Frustrating spins 1/2 and 1 on a 9-site fragment of the face-centred cubic lattice

Sites 1, 2, 3, 5, 6, 7, 8 have spin s = 1; sites 4, 9 have spin s = 1/2. H = Σ J Sᵢ·Sⱼ over 15 bonds:
J = 2 on 1–2, 1–3, 1–5, 1–6, 2–7, 3–7, 3–8, 5–7, 6–7, 6–8
J = −1 on 2–4, 5–9
J = x on 1–7, 2–5, 3–6
As x rises from 0, bound the first point x* at which the ground state's total spin changes.

Bounds are rounded outwards (lower ones down, upper ones up), and the intercepts and slopes of the states' lines are rounded up. Percentages come from the printed bounds.

Write H = A + xB. For x ≤ 0, Lieb–Mattis applies to the sublattices {1,7,8} and {2…6,9}, of spins 3×1 = 3 and 4×1 + 2×1/2 = 5, so S = 2. Let E be the lowest energy with S = 2, and F that of the other 8 sectors. Certified diagonalization (<0.1 s) gives, at x = 0:
S | multiplets | energy ≥ | slope ⟨B⟩ ≤
0 | 127 | −24.368 | 2.826
1 | 323 | −25.557 | 2.947
2 | 385 | −26.211 | 3.000
3 | 322 | −23.558 | 3.000
4 | 203 | −19.160 | 3.000
5 | 97 | −12.683 | 3.000
The 3 sectors left out have energy ≥ −4.156.

Split B into solvable pieces:
  S₁·S₇ ≥ −1×(1 + 1) = −2
  S₂·S₅ ≥ −1×(1 + 1) = −2
  S₃·S₆ ≥ −1×(1 + 1) = −2
So B ≥ −2 − 2 − 2 = −6. By Weyl, F ≥ −25.557 − 6x while E's state at x = 0 gives E ≤ −26.21 + 3x, so x* ≥ 0.653/9 ≥ 0.0725.

E and F are concave, so they lie above their chords and below their states' lines ⟨A⟩ + x⟨B⟩. The spin holds while one of E's lines is under F's chords, and has changed once one of F's lines is under E's chords. A coarse scan first finds the spin changed at x = 2, so start there.
x = 2: E ≥ −20.212 with line −26.21 + 3x, and F ≥ −20.224 (S = 1) with line −23.776 + 1.777x.
  −26.21 + 3x minus F's chord is −0.653 at 0 and 0.014 at 2, so x* ≥ 2×0.653/0.667 ≥ 1.958.
  −23.776 + 1.777x minus E's chord is 2.435 at 0 and −0.01 at 2, so x* ≤ 2×2.435/2.445 ≤ 1.992.
x = 1.97: E ≥ −20.302 with line −26.21 + 3x, and F ≥ −20.278 (S = 1) with line −23.871 + 1.825x.
  [0, 1.97] is safe: at worst, at 1.97, −20.300 < −20.278.
  −26.21 + 3x minus F's chord is −0.022 at 1.97 and 0.014 at 2, so x* ≥ 1.97 + 0.03×0.022/0.036 ≥ 1.9883.
  −23.776 + 1.777x minus E's chord is 0.02669 at 1.97 and −0.01 at 2, so x* ≤ 1.97 + 0.03×0.02669/0.03669 ≤ 1.9919.

So 1.9883 ≤ x* ≤ 1.9919. The width is 0.18% of the lower end, and Weyl's bound reached 3.6% of that end. To first order in x, S = 0 would cross at (−24.368 + 26.211)/(3 − 2.826) ≈ 10.6. Classical spins start to cant near 2.00. Further diagonalization finds a ground state with S = 1 at x = 2; S = 0 at x = 3; S = 1 at x = 5 and 10.